Lattice gas on the square-kagome lattice, with V₁, V₂, ε_A and ε_B

The infinite square-kagome lattice has sites (−1,−1), (1,−1), (−1,1), (1,1) of type A and (3,0), (0,3) of type B, repeated with periods (6,0) and (0,6), with metric R² = x² + y². Each site has an occupation n = 0 or 1, and H = Σ V nᵢnⱼ, counting each pair once, with couplings labelled by symmetry class. A particle also costs ε_A on type A and ε_B on type B.

class | R² | example | pairs per site
1 | 4 | (−1,1) to (1,1), A–A | 2/3
2 | 5 | (1,1) to (3,0), A–B | 4/3

Bound the least energy per site E₀ at each density θ from 0 to 1, for (V₁, V₂, ε_A, ε_B) = (4, 1, 0, 3), (8, 3, 1, 0), (3, 3, 0, 2) and (4, −3, 2, 0).

With spatial averages θ = ⟨n⟩ and P = ⟨nᵢnⱼ⟩, the energy per site is E = (2/3)V₁P₁ + (4/3)V₂P₂ + (2/3)ε_A θ_A + (1/3)ε_B θ_B. An inequality that holds in every state of a small cluster can be averaged over all the cluster's symmetry images. That makes it a linear constraint on these moments in any configuration, periodic or not. Below, a, b, c, … are the values on a cluster's sites, in order, and brackets give the classes of their pairs. Coexisting domains of two structures attain the chord between their points (θ, E). Kanamori's method proves a chord to be E₀ by writing E minus the chord as a sum of nonnegative terms. Overall θ = (2θ_A + θ_B)/3.

For (4, 1, 0, 3), E = θ_B + (8/3)P₁ + (4/3)P₂. A search of periodic cells suggests these structures, with moments (θ_A, θ_B, P₁, P₂):
I: the empty lattice; (0, 0, 0, 0); θ = 0, E = 0
II: particles only where x − y ≡ 1, 2 mod 3 (6-site cell); (1/2, 0, 0, 0); θ = 1/3, E = 0
III: vacancies only where x + y ≡ 1, 2 mod 3 (6-site cell); (1/2, 1, 0, 1/2); θ = 2/3, E = 5/3
IV: the full lattice; (1, 1, 1, 1); θ = 1, E = 5

Chord I–II is exact, as E = θ_B + (8/3)P₁ + (4/3)P₂ ≥ 0.
On the pair a (−1,1), b (1,1) [types AA; in class 1], L₁ = ⟨(1−a)(1−b)⟩ = 1 − 2θ_A + P₁ ≥ 0.
On the triangle a (1,−1), b (3,0), c (1,1) [types ABA; ac in class 1; ab, bc in 2], the integer N = a+b+c has ⟨N⟩ = 2θ_A + θ_B and ⟨N²⟩ = 2θ_A + θ_B + 2P₁ + 4P₂, so (N−1)(N−2) ≥ 0 gives L₂ = 1 − 2θ_A − θ_B + P₁ + 2P₂ ≥ 0.
Chord II–III is exact, as E − (5θ − 5/3) = L₁ + (2/3)L₂ + P₁ ≥ 0.
On (3,0), (1,1) [types BA; in class 2], L₃ = ⟨(1−a)(1−b)⟩ = 1 − θ_A − θ_B + P₂ ≥ 0.
Chord III–IV is exact, as E − (10θ − 5) = (8/3)L₁ + (4/3)L₃ + (1 − θ_B) ≥ 0.

So at chemical potential μ the ground state has θ = 1/3 for 0 < μ < 5 and θ = 2/3 for 5 < μ < 10. A linear program at fixed θ also bounds E₀, starting from the range that the one-site moments leave each term alone (Fréchet's inequalities). At the θ of II and III these already give E₀ ≥ 0 and 5/3, which they attain. The L add nothing there.

For (8, 3, 1, 0), E = (2/3)θ_A + (16/3)P₁ + 4P₂. The candidates are:
I: θ = 0, E = 0
V: vacancies on type A and particles on type B; (0, 1, 0, 0); θ = 1/3, E = 0
III: θ = 2/3, E = 7/3
IV: θ = 1, E = 10

Chord I–V is exact, as E = (2/3)θ_A + (16/3)P₁ + 4P₂ ≥ 0.
Chord V–III is exact, as E − (7θ − 7/3) = 2L₂ + (1/3)(1 − θ_B) + (10/3)P₁ ≥ 0.
Chord III–IV is exact, as E − (23θ − 13) = (16/3)L₁ + 4L₃ + (11/3)(1 − θ_B) ≥ 0.
So θ = 1/3 for 0 < μ < 7 and θ = 2/3 for 7 < μ < 23.

For (3, 3, 0, 2), E = (2/3)θ_B + 2P₁ + 4P₂. The candidates are:
I: θ = 0, E = 0
II: θ = 1/3, E = 0
VI: particles on type A and vacancies on type B; (1, 0, 1, 0); θ = 2/3, E = 2
IV: θ = 1, E = 20/3

Chord I–II is exact, as E = (2/3)θ_B + 2P₁ + 4P₂ ≥ 0.
Chord II–VI is exact, as E − (6θ − 2) = (2/3)L₁ + (4/3)L₂ + (4/3)P₂ ≥ 0.
Chord VI–IV is exact, as E − (14θ − 22/3) = 2L₁ + 4L₃ + (4/3)(1 − θ_A) ≥ 0.
So θ = 1/3 for 0 < μ < 6 and θ = 2/3 for 6 < μ < 14.

For (4, −3, 2, 0), E = (4/3)θ_A + (8/3)P₁ − 4P₂. The candidates are:
I: θ = 0, E = 0
III: θ = 2/3, E = −4/3
IV: θ = 1, E = 0

On the sites of L₃, L₄ = ⟨b(1−a)⟩ = θ_A − P₂ ≥ 0.
On the sites of L₂, (a−b+c)(a−b+c−1) ≥ 0 gives L₅ = θ_B + P₁ − 2P₂ ≥ 0.
Chord I–III is exact, as E + 2θ = (8/3)L₄ + (2/3)L₅ + 2P₁ ≥ 0.
Chord III–IV is exact, as E − (4θ − 4) = (8/3)L₁ + 4L₄ + (4/3)(1 − θ_B) ≥ 0.
So θ = 2/3 for −2 < μ < 4.

The searches whose results were kept took 0.3 s.